C₅²⁹⁺ as a trigonal bipyramid: a two-sided bound from Temple's inequality, with the next level bounded by Sturmians

An electron moves around these fixed nuclei, with positions (x, y, z) in bohr:
  1: charge 6 at (0.092, 0, 0)
  2: charge 6 at (−0.046, 0.08, 0)
  3: charge 6 at (−0.046, −0.08, 0)
  4: charge 6 at (0, 0, 0.131)
  5: charge 6 at (0, 0, −0.131)
E is the ground-state energy. In atomic units, without the constant repulsion between the nuclei, H = −∇²/2 + V, where V is the sum over the nuclei of −(charge)/(distance from the nucleus). Write Δ for ∇².
A variational calculation with many Gaussians gives E ≈ −173.34 (computed). It guides the search, but the proof does not rely on it. The task is to bound E from both sides, without a basis set. Proved bounds are rounded outwards at each step, and the window comes from the printed bounds.

Let E₁ be the next level among states that are even in y and z, as the lowest one is. On these states (H − E)(H − E₁) ≥ 0, as no level lies between. For a trial state with mean ⟨H⟩ < E₁ and variance σ² = ⟨H²⟩ − ⟨H⟩², that gives
  ⟨H⟩ − σ²/(E₁ − ⟨H⟩) ≤ E ≤ ⟨H⟩ (Temple's inequality).
E₁ may be replaced by a proved lower bound that is still above ⟨H⟩, but not by a variational estimate, which is too high. So first bound E₁ from below.

Let T = (k² − ∇²)/2. By the Birman–Schwinger principle, H has as many levels below −k²/2 as −kT⁻¹V has eigenvalues above k. For one nucleus of charge Z, that operator's eigenvalues are Z/n, and its eigenfunctions are the Sturmians of shell n, which are hydrogen-like orbitals that all have the exponent k. Keep the shells n ≤ N on each nucleus, and raise its other eigenvalues to Z/(N + 1). In the inner product ⟨f|T|g⟩, that gives
  −kT⁻¹V ≤ C + F,
where the number C is the sum of Z/(N + 1) over the nuclei, and F is the sum of Z(1/n − 1/(N + 1)) times the projection on each shell that is kept. F has finite rank, so its eigenvalues are those of a small matrix of the Sturmians' overlaps. These are polynomials times exponentials, such as (1 + kR) exp(−kR) for two 1s Sturmians a distance R apart. If C plus F's second largest eigenvalue on these states is at most k, then E₁ ≥ −k²/2. Each step tries one more shell on each group of nuclei, up to N = 3, and keeps the best if it gains enough. Here are the smallest such k, rounded up, as shells are added, where N is listed for the groups of nuclei {1, 2, 3} and {4, 5}:
  N | size of the matrix | C | k | F's two largest eigenvalues | −k²/2, rounded down
  1, 1 | 3 | 15.000 | 17.3 | 5.645, 2.284 | −150
  2, 1 | 8 | 12.000 | 15.6 | 8.791, 3.572 | −122 (kept)
  1, 2 | 6 | 13.000 | 15.7 | 7.633, 2.654 | −124
  3, 1 | 18 | 10.500 | 15.3 | 10.365, 4.738 | −118
  2, 2 | 11 | 10.000 | 14.2 | 11.072, 4.181 | −101 (kept)
One more step, not shown, raises the bound by less than 5% of its distance from the computed E, so it is not kept. At k = 14.2, the condition was verified in interval arithmetic, which proves E₁ ≥ −101.

Terms that are alike share a coefficient, and are written as sums:
  Σ is over all the nuclei
  Σ_A is over nuclei 1, 2 and 3
  Σ_B is over nuclei 4 and 5
  Σ_K is over the pairs (1, 2), (1, 3) and (2, 3), 0.16 apart
  Σ_L is over the pairs (1, 4), (1, 5), (2, 4), (2, 5), (3, 4) and (3, 5), 0.16 apart
  Σ_U is over the triples (1, 2, 4), (1, 2, 5), (1, 3, 4), (1, 3, 5), (2, 3, 4) and (2, 3, 5)
Inside a sum, a, b and d are the electron's distances from the first, second and third nucleus. So |∇a| = 1 and Δa = 2/a, and c = ∇a·∇b is the cosine of the angle between the directions to the two nuclei. Also r² = x² + y² + z².

Now take ψ = P, with P a combination of Slater-like functions, so that Hψ = VP − ΔP/2. The variance is the mean square of Hψ/ψ − ⟨H⟩, the deviation of the local energy. The tables of regions show where that is large, but do not steer the search. Each round scans a fixed list of functions, with exponents and constants sized from the variational calculation, skipping any that are nearly combinations of those in use. Of the candidates that do not raise ⟨H⟩ too far, it keeps the one that gives the least σ². The others shown are sampled afterwards, favouring a low σ² or ⟨H⟩ but leaving out near-ties with the one kept. These rounds are only computed, and the last state is then treated rigorously.

Using the computed E, draw an exponent at random near 0.9√(−2E), and round it. Start with equal orbitals on all the nuclei, P = Σ(exp(−16a)).
Then ⟨H⟩ ≈ −167 and σ² ≈ 6600. Temple's correction is about 6600/66 ≈ 100.

Round 1. The variance comes from these regions:
  region | probability | share of σ² | mean deviation there
  within 0.05 of nucleus 1, 2 or 3 | 12% | 46% | 70
  within 0.05 of nucleus 4 or 5 | 7% | 39% | 110
  in between | 79% | 15% | −21
  over 0.2 from every nucleus | 2% | under 0.5% | 2
Some of the candidates have these Laplacians:
  f = Σ_B(exp(−40a)), Δf = Σ_B((1600 − 80/a) exp(−40a)).
  f = exp(−16√(0.01 + r²)), Δf = (256r²/(0.01 + r²) + 16r²/((0.01 + r²)√(0.01 + r²)) − 48/√(0.01 + r²)) exp(−16√(0.01 + r²)).
  f = Σ_K(exp(−20a − 20b)), Δf = Σ_K((−40/a − 40/b + 800 + 800c) exp(−20a − 20b)).
  f = Σ_B(a² exp(−16a)), Δf = Σ_B((6 − 96a + 256a²) exp(−16a)).
With the coefficients that minimize σ² for each of the 83 candidates, the results include:
  function | its coefficient | ⟨H⟩ | σ²
  Σ_B(exp(−40a)) | −0.32 | −168.76 | 4440
  Σ_U(exp(−5.4a − 5.4b − 5.4d)) | 5.8 | −173.26 | 24.6
  exp(−16√(0.01 + r²)) | 11 | −173.04 | 247
  Σ_K(exp(−20a − 20b)) | −2.2 | −165.49 | 6240
  Σ_B(a² exp(−16a)) | 120 | −156.87 | 2190
Keep Σ_U(exp(−5.4a − 5.4b − 5.4d)). Rounded, P = Σ(exp(−16a)) + 6 Σ_U(exp(−5.4a − 5.4b − 5.4d)).
Then ⟨H⟩ ≈ −173.26 and σ² ≈ 25. Temple's correction is about 25/72 ≈ 0.35.

Round 2. The variance comes from these regions:
  region | probability | share of σ² | mean deviation there
  within 0.05 of nucleus 1, 2 or 3 | 11% | 23% | −4
  within 0.05 of nucleus 4 or 5 | 5% | 20% | 7
  in between | 82% | 51% | within ±0.05
  over 0.2 from every nucleus | 2% | 6% | 8
Some of the candidates have these Laplacians:
  f = Σ_L(exp(−12.8a − 3.2b)), Δf = Σ_L((−25.6/a − 6.4/b + 10.24(17 + 8c)) exp(−12.8a − 3.2b)).
  f = Σ_L(exp(−8a − 8b)/(a + b)), Δf = Σ_L((−16/(a(a + b)) − 16/(b(a + b)) + 128(1 + c)/(a + b) − 2/(a(a + b)²) − 2/(b(a + b)²) + 32(1 + c)/(a + b)² + 4(1 + c)/(a + b)³) exp(−8a − 8b)).
  f = Σ_K(b exp(−16a) + a exp(−16b)), Δf = Σ_K((2/b − 32b/a + 256b − 32c) exp(−16a) + (2/a − 32a/b + 256a − 32c) exp(−16b)).
  f = Σ_A(a³ exp(−16a)), Δf = Σ_A((12a − 128a² + 256a³) exp(−16a)).
  f = Σ_K((a² − b²) exp(−30a) + (b² − a²) exp(−30b)), Δf = Σ_K((−180a + 60b²/a + 900a² − 900b² + 120bc) exp(−30a) + (60a²/b − 180b − 900a² + 120ac + 900b²) exp(−30b)).
With the coefficients that minimize σ² for each of the 82 candidates, the results include:
  function | its coefficient | ⟨H⟩ | σ²
  Σ_L(exp(−12.8a − 3.2b)) | 0.43 | −173.299 | 15.5
  Σ_L(exp(−8a − 8b)/(a + b)) | −0.067 | −173.279 | 11.9
  Σ_K(b exp(−16a) + a exp(−16b)) | 1.2 | −173.290 | 13.9
  Σ_A(a³ exp(−16a)) | −22 | −173.273 | 23.4
  Σ_K((a² − b²) exp(−30a) + (b² − a²) exp(−30b)) | −2.2 | −173.273 | 21.8
Keep Σ_L(exp(−8a − 8b)/(a + b)). Rounded, P = Σ(exp(−16a)) + 4.7 Σ_U(exp(−5.4a − 5.4b − 5.4d)) − 0.07 Σ_L(exp(−8a − 8b)/(a + b)).
Then ⟨H⟩ ≈ −173.28 and σ² ≈ 12. Temple's correction is about 12/72 ≈ 0.17.

Round 3. The variance comes from these regions:
  region | probability | share of σ² | mean deviation there
  within 0.05 of nucleus 1, 2 or 3 | 11% | 17% | −3.3
  within 0.05 of nucleus 4 or 5 | 5% | 10% | 1
  in between | 82% | 54% | 0.1
  over 0.2 from every nucleus | 2% | 19% | 9
Some of the candidates have these Laplacians:
  f = Σ_L((b − a) exp(−16b)), Δf = Σ_L((−2/a + 2/b − 64 + 32a/b − 256a + 256b + 32c) exp(−16b)).
  f = Σ_L(ab exp(−8a − 8b)), Δf = Σ_L((2a/b + 2b/a − 16a(2 + c) − 16b(2 + c) + 2c + 128ab(1 + c)) exp(−8a − 8b)).
  f = Σ_L(a² exp(−16b)), Δf = Σ_L((6 − 32a²/b + 256a² − 64ac) exp(−16b)).
  f = Σ_A(a² exp(−16a)), Δf = Σ_A((6 − 96a + 256a²) exp(−16a)).
With the coefficients that minimize σ² for each of the 81 candidates, the results include:
  function | its coefficient | ⟨H⟩ | σ²
  Σ_L((b − a) exp(−16b)) | 0.20 | −173.293 | 9.71
  Σ_L(ab exp(−8a − 8b)) | −4.8 | −173.311 | 9.33
  Σ_L(a² exp(−16b)) | −1.8 | −173.323 | 6.25
  Σ_U(abd exp(−5.4a − 5.4b − 5.4d)) | −20 | −173.315 | 8.01
  Σ_A(a² exp(−16a)) | −9.8 | −173.313 | 8.00
Keep Σ_L(a² exp(−16b)). Rounded, P = Σ(exp(−16a)) + 4.3 Σ_U(exp(−5.4a − 5.4b − 5.4d)) − 0.07 Σ_L(exp(−8a − 8b)/(a + b)) − 2 Σ_L(a² exp(−16b)).
Then ⟨H⟩ ≈ −173.324 and σ² ≈ 6.4. Temple's correction is about 6.4/72 ≈ 0.089.

Round 4. The variance comes from these regions:
  region | probability | share of σ² | mean deviation there
  within 0.05 of nucleus 1, 2 or 3 | 11% | 27% | −0.8
  within 0.05 of nucleus 4 or 5 | 5% | 8% | −1.4
  in between | 82% | 52% | within ±0.05
  over 0.2 from every nucleus | 2% | 13% | 6
Some of the candidates have these Laplacians:
  f = Σ_K(ab exp(−15a − 15b)), Δf = Σ_K((2a/b + 2b/a − 30a(2 + c) − 30b(2 + c) + 2c + 450ab(1 + c)) exp(−15a − 15b)).
  f = Σ_A(a exp(−30a)), Δf = Σ_A((2/a − 120 + 900a) exp(−30a)).
With the coefficients that minimize σ² for each of the 80 candidates, the results include:
  function | its coefficient | ⟨H⟩ | σ²
  Σ_K(ab exp(−15a − 15b)) | 66 | −173.332 | 2.93
  Σ_A(a exp(−30a)) | 1.9 | −173.330 | 3.25
  Σ_K(b exp(−16a) + a exp(−16b)) | no gain (meaning under about 1%)
Keep Σ_K(ab exp(−15a − 15b)). Rounded, P = Σ(exp(−16a)) + 3.5 Σ_U(exp(−5.4a − 5.4b − 5.4d)) − 0.06 Σ_L(exp(−8a − 8b)/(a + b)) − 2.4 Σ_L(a² exp(−16b)) + 70 Σ_K(ab exp(−15a − 15b)).
Then ⟨H⟩ ≈ −173.331 and σ² ≈ 3.0. Temple's correction is about 3.0/72 ≈ 0.042.
One more round finds a smaller σ², but it is below the search's preset floor on σ², so that state is not kept, and the search stops.

For the last state kept, integration with interval arithmetic on boxes, with separate bounds at the nuclei and far away, gives −173.3348 ≤ ⟨H⟩ ≤ −173.3281 and σ² ≤ 2.97. Temple's correction is at most 2.97/72.3 ≤ 0.0411, which proves −173.3759 ≤ E ≤ −173.3281, a window of 0.048.